An acceptor in a spherical valence band without spin–orbit coupling

The Luttinger parameters are γ₁ = 1 and γ₂ = γ₃ = 0.4. With spin-1 matrices J, in effective atomic units, H = 1.3p² − 1.2(p·J)² − 1/r. Enclose E, the second level with total angular momentum F = 3 and even parity, in the 3D continuum.

Bounds are rounded outwards (lower ones down, upper ones up), and each ε up to which W ≥ 0 is proved is rounded down. Gaps and percentages come from the printed numbers.

The bands' inverse masses are 0.2 and 2.6. The kinetic energy is ½p·Gp for a 9×9 matrix G, whose symmetric choice has eigenvalues −1 (×3), 1.4 (×5) and 5. The momenta commute, so 1.2iε_abc J_c can be added to G_ab for free, which makes them 0.2 (×8) and 7.4.

The kinetic energy is at least 0.1p², and the sector's second Coulomb level has n = 4, so E ≥ −1/(2·0.2·4²) ≥ −0.1563.

To prove E ≥ ε, show that H − ε has at most one negative eigenvalue. For a share t of the kinetic energy, write H − ε = [t(p² + λ²)/2 − 1/r] + W. The bracket is diagonal in the Sturmians, which are Coulomb functions with the common exponent λ and ⟨1/r⟩ = 1. Its entries are tλn − 1, with n = radial nodes + ℓ + 1, so only the first few are negative. W is a sum of squares ‖Xψ‖². Projecting each Xψ on a few Sturmians can only lower it, and leaves a finite matrix (Bazley–Fox).

Take t = 0.19, λ = 1.15 and ε = −0.1257, so that W = ½p·(G − 0.19)p + 0.0000625. Drop the last term, which is positive. Let c₁ to c₈ be ψ's coefficients on (nℓ) = 3d, 4d, 5d, 5g, 6d, 6g, 7d, 7g. The bracket is nonnegative on all others, and on these it gives
  −0.3445c₁² − 0.126c₂² + 0.0925c₃² + 0.0925c₄² + 0.311c₅² + 0.311c₆² + 0.5295c₇² + 0.5295c₈².
Projected on n ≤ 6, the term in p·(G − t)p adds
  1.777(c₁ + 0.3843c₂ − 0.06393c₃ + 1.468c₄ − 0.1253c₅ + 0.5570c₆ − 0.06264c₇ + 0.2177c₈)²
  + 1.968(c₂ + 0.4014c₃ − 0.07651c₄ − 0.3260c₅ + 1.449c₆ − 0.1630c₇ + 0.5665c₈)²
  + 1.794(c₃ − 0.1906c₄ + 0.003364c₅ − 9.932e-4 c₆ − 0.4060c₇ + 1.411c₈)²
  + 0.06538(c₄ + 0.2454c₆ − 0.03019c₈)²
  + 0.01476(c₅ − 0.2953c₆ + (2/3)c₇ − 0.6925c₈)²
  + 0.05695(c₆ + (√22/11)c₈)²
  + 0.005750(c₇)²
  + 0.04567(c₈)².
The sum has the diagonal 1.43, 2.10, 2.21, 4.06, 0.563, 5.06, 0.897, 4.88. Eliminating c₈ down to c₁ gives the pivots 4.88, 0.581, 4.35, 0.341, 3.70, 0.323, 0.028, −0.277. With only one negative pivot, E ≥ −0.1257.

Now every square is projected on n ≤ N + 1. The upper bound is Rayleigh–Ritz's on n ≤ N, with its own λ, and both are checked in interval arithmetic.
N | functions | λ | t | lower | upper | gap/binding | seconds, given λ
4 | 2 | 1.1 | 0.198 | −0.1198 | −0.025 | 0.82 | 0.06
5 | 4 | 1.1 | 0.197 | −0.1197 | −0.031 | 0.76 | 0.06
7 | 8 | 1.1 | 0.19 | −0.11669 | −0.1142 | 0.021 | 0.06
9 | 12 | 1.1 | 0.19 | −0.116276 | −0.11594 | 0.0029 | 0.07
12 | 18 | 1.1 | 0.19 | −0.1161982 | −0.116172 | 2.3e-4 | 0.07
16 | 26 | 1.1 | 0.19 | −0.1161899 | −0.1161859 | 3.4e-5 | 0.08
22 | 38 | 1.5 | 0.1 | −0.11618831 | −0.116188129 | 1.6e-6 | 0.09
30 | 54 | 2 | 0.058 | −0.116188197 | −0.116188180 | 1.5e-7 | 0.1
The binding energy obeys 0.116188180 ≤ −E ≤ 0.116188197, and relative gaps use its lower end. The earlier lower bounds fall short of the best upper one by 35% (heaviest mass) and 8.2% (the worked projection).

At N = 16 and λ = 1.1, a small t leaves more Sturmians with tλn < 1, and a large t makes W ≥ 0 fail sooner:
t | 1/(tλ) | W ≥ 0 is proved up to ε = | lower
0.02 | 45.5 | −0.0121 | none found
0.05 | 18.2 | −0.0303 | −0.116207
0.1 | 9.09 | −0.0605 | −0.116199
0.19 | 4.78 | −0.1150 | −0.1161899

The best Ritz function's moments (uncertified) are ⟨1/r⟩ ≈ 0.232, ⟨r⟩ ≈ 5.72 and ⟨p²⟩ ≈ 1.14. The weights of ℓ = 2 and 4 are 0.6364 and 0.3636.

Other levels, bounded the same way:
sector | level | lower | upper | level − E ≥ | ≤
F = 1, even | 1 | −1.61424 | −1.61419 | −1.49806 | −1.49800
F = 2, odd | 1 | −0.41346 | −0.41344 | −0.29728 | −0.29725
F = 3, even | 1 | −0.19435 | −0.19434 | −0.07817 | −0.07815

Varying a factor on γ₂ and γ₃:
factor | binding at least | at most
0.3 | 0.03454 | 0.03455
0.6 | 0.04703 | 0.04704
0.9 | 0.08383 | 0.08385
1 | 0.11618 | 0.11619